Weighted Anderson clusters for a spin-(½, ½, 1) Heisenberg strip with three sites, one square and one hexagon per cell

Each cell n ∈ ℤ has spins aₙ, bₙ and cₙ of lengths ½, ½ and 1 (ħ = 1), and

H = Σₙ [aₙ·bₙ + bₙ·cₙ + aₙ·bₙ₊₁ + bₙ·cₙ₊₁ + 2 cₙ·aₙ₊₂].

Bound the ground-state energy per cell, e, by sharing each coupling among its copies in a finite cluster, equally and then optimally.

Gaps come from the printed, rounded bounds.

If the translates of K add up to H, then e is at least K's lowest level. All bounds are verified and rounded outwards. On the consecutive sites b₁, c₁, a₂, b₂, c₂, a₃, b₃ (written b₁…b₃), equal shares give

K = (1/2) (a₂·b₂ + a₃·b₃ + b₁·c₁ + b₂·c₂) + a₂·b₃ + b₁·c₂ + 2 c₁·a₃.

The sectors of K begin at −4.3881 for total spin ½ (19 multiplets), −3.849 for 3/2 (24), −2.672 for 5/2 (16), −0.793 for 7/2 (6) and 2.5 for 9/2 (1). So e ≥ −4.389.

The lowest multiplet has ⟨a₂·b₂⟩ = −0.12 and ⟨a₃·b₃⟩ = −0.05; ⟨b₁·c₁⟩ = −0.39 and ⟨b₂·c₂⟩ = −0.96. To first order, moving part of a positive coupling to a copy with a higher mean raises the level. Optimizing and rounding gives

K = 0.3 a₂·b₂ + 0.7 a₃·b₃ + 0.98 b₁·c₁ + 0.02 b₂·c₂ + a₂·b₃ + b₁·c₂ + 2 c₁·a₃.

The sectors of K begin at −4.205 for total spin ½, −4.209 for 3/2, −3.179 for 5/2, −1.056 for 7/2 and 2.5 for 9/2. So e ≥ −4.209.

Matrix-product states of bond dimension χ give e ≤ −2.239 (χ = 2), −3.028 (χ = 4), −3.227 (χ = 8), −3.295 (χ = 16), −3.349 (χ = 32) and −3.365 (χ = 48). For 7 of the 14 clusters tried, picked by their results, the table has the lower bound with equal shares, that level's total spin, and the bound with optimized shares. A gap is the distance to −3.365 as a fraction of |e| ≈ 3.365.

cluster | spins | states | equal shares | total spin | gap | optimized | gap | time
c₁…c₃ | 7 | 432 | −4.180 | 1 | 24% | −4.155 | 23% | 0.04 s
b₁…c₃ | 8 | 864 | −4.120 | 3/2 | 22% | −4.046 | 20% | 0.06 s
a₁…c₃ | 9 | 1728 | −3.972 | 2 | 18% | −3.816 | 13% | 0.2 s
b₁…a₄ | 9 | 1728 | −4.060 | 1 | 21% | −4.004 | 19% | 0.1 s
c₁…b₄ | 9 | 1728 | −3.914 | 2 | 16% | −3.740 | 11% | 0.2 s
b₁…b₄ | 10 | 3456 | −3.830 | 3/2 | 14% | −3.629 | 7.8% | 0.3 s
b₁…c₄ | 11 | 10368 | −3.753 | ½ | 12% | −3.599 | 7.0% | 0.7 s

So −3.599 ≤ e ≤ −3.365. The lower bound comes from the row b₁…c₄, whose shares are listed below. Optimized, c₁…b₄ already beats the −3.753 of eleven spins with equal shares. On c₁…b₄ optimizing gains 0.174. With the rest kept equal, reweighting aₙ·bₙ, bₙ·cₙ and aₙ·bₙ₊₁ alone recovers 84% of the unrounded gain; cₙ·aₙ₊₂ alone, 0.4% (separate gains need not add up).

On b₁…c₄, the rounded shares below, listed from left to right, prove e ≥ −3.599. At the optimum, some state of the lowest level gives all copies of a term one mean. The means are uncertified.

term | copies' means at equal shares | new shares | common mean at the optimum | trial state
aₙ·bₙ | −0.34, −0.16, −0.12 | 0.1, 0.75, 0.15 | −0.176 | −0.153
bₙ·cₙ | −0.41, −0.08, −0.57, −0.91 | 0.33, 0.41, 0.24, 0.02 | −0.596 | −0.454
aₙ·bₙ₊₁ | −0.45, −0.22 | 0.15, 0.85 | −0.279 | −0.170
bₙ·cₙ₊₁ | −0.88, −0.87, −0.59 | 0.46, 0.32, 0.22 | −0.720 | −0.736
cₙ·aₙ₊₂ | −0.95, −0.98 | 1.52, 0.48 | −0.913 | −0.926

Periodic rings have the uncertified energies per cell −2.9343 for 3 cells (above [−3.599, −3.365]) and −3.1238 for 4 (above).

With coupling J on cₙ·aₙ₊₂, the cluster b₁…b₃ has these rounded best shares. The upper bounds use χ ≤ 16.

J | equal-share bound | shares of aₙ·bₙ | bₙ·cₙ | e ≥ | e ≤
0.5 | −2.910 | 0.4, 0.6 | 0.9, 0.1 | −2.762 | −2.039
1 | −3.398 | 0.35, 0.65 | 0.95, 0.05 | −3.232 | −2.394
3 | −5.384 | 0.26, 0.74 | 0.98, 0.02 | −5.195 | −4.257
4 | −6.382 | 0.25, 0.75 | 1, 0 | −6.207 | −5.236